A one-dimensional mixture of three Bose gases and one Fermi gas with contact repulsion

Spinless particles fill an infinite line, with ħ = 1, total density 1 and pair potentials λc δ(x − x′). We bound the ground-state energy per particle, E, at λ = 0.02, 0.1, 1 and 2.

Species | Density | Mass | c with A | c with B | c with C | c with D
A (boson) | 0.2 | 1 | 2 | 1 | 1 | 2
B (boson) | 0.3 | 1 | 1 | 4 | 4 | 0
C (boson) | 0.2 | 1 | 1 | 4 | 8 | 4
D (fermion) | 0.3 | 1 | 2 | 0 | 4 | –

Bounds on E and e(γ) are rounded outwards (lower ones down, upper ones up). Gaps come from the printed numbers.

A Lieb–Liniger gas of density n, inverse mass μ and coupling g has the energy density μn³e(γ)/2, with γ = g/(μn). Here e rises from γ at weak coupling to π²/3, and is enclosed from its integral equation, at the unrounded γ. The lowest state of any symmetry is bosonic, so this is a lower bound for any set of species that share μ and g. Split H into such pieces, where the μ's of those that hold a species add to at most its 1/mass, and the g's of those that hold a pair to at most its λc. The pieces' energies add to a lower bound. Like fermions never meet, so their coupling counts as ∞.

λ | Piece | n | μ | g | γ | e(γ) ≥ | Energy
0.02 | ABC | 0.7 | 0.31 | 0.02 | 0.0922 | 0.08084 | 0.00430
0.02 | AD | 0.5 | 0.011 | 0.02 | 3.64 | 1.506 | 0.00104
0.02 | BC | 0.5 | 0.65 | 0.06 | 0.185 | 0.1531 | 0.00622
0.02 | CD | 0.5 | 0.04 | 0.08 | 4.00 | 1.584 | 0.00396
0.02 | D | 0.3 | 0.949 | ∞ | ∞ | 3.289 | 0.04214
So E ≥ 0.0576. Unused coupling: AD 0.02.
0.1 | ABC | 0.7 | 0.28 | 0.097 | 0.495 | 0.3628 | 0.01742
0.1 | ACD | 0.7 | 0.0027 | 0.003 | 1.59 | 0.8973 | 0.00042
0.1 | AB | 0.5 | 0.18 | 0.003 | 0.0333 | 0.03082 | 0.00035
0.1 | AD | 0.5 | 0.051 | 0.0967 | 3.79 | 1.540 | 0.00491
0.1 | BC | 0.5 | 0.54 | 0.3 | 1.11 | 0.6923 | 0.02337
0.1 | CD | 0.5 | 0.172 | 0.397 | 4.62 | 1.702 | 0.01830
0.1 | A | 0.2 | 0.4863 | 0.0003 | 0.00308 | 0.002984 | 0.00001
0.1 | C | 0.2 | 0.0053 | 0.003 | 2.83 | 1.306 | 0.00003
0.1 | D | 0.3 | 0.7743 | ∞ | ∞ | 3.289 | 0.03438
So E ≥ 0.0991. Unused coupling: AD 0.1003, BC 0.003.
1 | ABC | 0.7 | 0.061 | 0.17 | 3.98 | 1.580 | 0.0165
1 | ACD | 0.7 | 0.27 | 0.827 | 4.38 | 1.658 | 0.0768
1 | AB | 0.5 | 0.58 | 0.827 | 2.85 | 1.312 | 0.0476
1 | AD | 0.5 | 0.086 | 0.173 | 4.02 | 1.589 | 0.0085
1 | BC | 0.5 | 0.359 | 3 | 16.7 | 2.632 | 0.0591
1 | CD | 0.5 | 0.304 | 3.173 | 20.9 | 2.744 | 0.0521
1 | A | 0.2 | 0.003 | 0.003 | 5.00 | 1.768 | 0.00002
1 | C | 0.2 | 0.006 | 0.83 | 692 | 3.270 | 0.0001
1 | D | 0.3 | 0.34 | ∞ | ∞ | 3.289 | 0.0151
So E ≥ 0.275. Unused coupling: AB 0.003, AC 0.003, AD 1, BB 0.003, BC 0.83.
2 | ACD | 0.7 | 0.38 | 2 | 7.52 | 2.098 | 0.1367
2 | AB | 0.5 | 0.615 | 2 | 6.50 | 1.983 | 0.0762
2 | BC | 0.5 | 0.379 | 5.97 | 31.5 | 2.910 | 0.0689
2 | CD | 0.5 | 0.236 | 6 | 50.8 | 3.045 | 0.0449
2 | B | 0.3 | 0.006 | 0.03 | 16.7 | 2.630 | 0.0002
2 | C | 0.2 | 0.005 | 2.03 | 2030 | 3.283 | 0.0001
2 | D | 0.3 | 0.384 | ∞ | ∞ | 3.289 | 0.0171
So E ≥ 0.344. Unused coupling: AD 2, BC 2.03.

From above, a group of species shares one Lieb–Liniger wavefunction, with μ averaged over its particles and g over its pairs. Groups that overlap are independent, and add the mean field λc n n′ for each two of their species. Separate domains divide the line; n is then the density inside one, and its energy is weighted by its share.

λ | Group | Domain (share) | n | μ | g | γ | e(γ) ≤ | Energy
0.02 | A | 1 (1) | 0.2 | 1 | 0.04 | 0.200 | 0.16463 | 0.00066
0.02 | BC | 1 (1) | 0.5 | 1 | 0.0928 | 0.186 | 0.15391 | 0.00962
0.02 | D | 1 (1) | 0.3 | 1 | ∞ | ∞ | 3.2899 | 0.04441
Mean field adds 0.00920, so E ≤ 0.0639.
0.1 | A | 1 (1) | 0.2 | 1 | 0.2 | 1.00 | 0.6393 | 0.00256
0.1 | BC | 1 (1) | 0.5 | 1 | 0.464 | 0.928 | 0.6035 | 0.03772
0.1 | D | 1 (1) | 0.3 | 1 | ∞ | ∞ | 3.290 | 0.04442
Mean field adds 0.04600, so E ≤ 0.1307.
1 | A | 1 (0.41) | 20/41 | 1 | 2 | 4.10 | 1.605 | 0.0382
1 | C | 1 (0.41) | 20/41 | 1 | 8 | 16.4 | 2.623 | 0.0624
1 | B | 2 (0.59) | 30/59 | 1 | 4 | 7.87 | 2.134 | 0.0828
1 | D | 2 (0.59) | 30/59 | 1 | ∞ | ∞ | 3.290 | 0.1276
Mean field adds 0.0976, so E ≤ 0.409.
2 | A | 1 (0.44) | 5/11 | 1 | 4 | 8.80 | 2.219 | 0.0458
2 | C | 1 (0.44) | 5/11 | 1 | 16 | 35.2 | 2.947 | 0.0609
2 | B | 2 (0.56) | 15/28 | 1 | 8 | 14.9 | 2.570 | 0.1106
2 | D | 2 (0.56) | 15/28 | 1 | ∞ | ∞ | 3.290 | 0.1416
Mean field adds 0.1818, so E ≤ 0.541.

Method | λ = 0.02 | λ = 0.1 | λ = 1 | λ = 2
E ≥, pieces of one species (0.03 s per λ) | 0.0500 | 0.0640 | 0.099 | 0.106
E ≥, pieces of up to two species (0.08 s) | 0.0563 | 0.0933 | 0.256 | 0.313
E ≥, pieces of up to three species (0.1 s) | 0.0576 | 0.0991 | 0.275 | 0.344
E ≥, pieces of up to four species (0.1 s) | 0.0576 | 0.0991 | 0.275 | 0.344
E ≤, all independent | 0.0641 | 0.1341 | 0.800 | 1.507
E ≤, one group | 1.6450 | 1.6450 | 1.645 | 1.645
E ≤, all apart | 0.1543 | 0.3267 | 0.951 | 1.182
E ≤, best grouping | 0.0639 | 0.1307 | 0.409 | 0.541
best gap/upper bound | 9.9% | 24% | 33% | 36%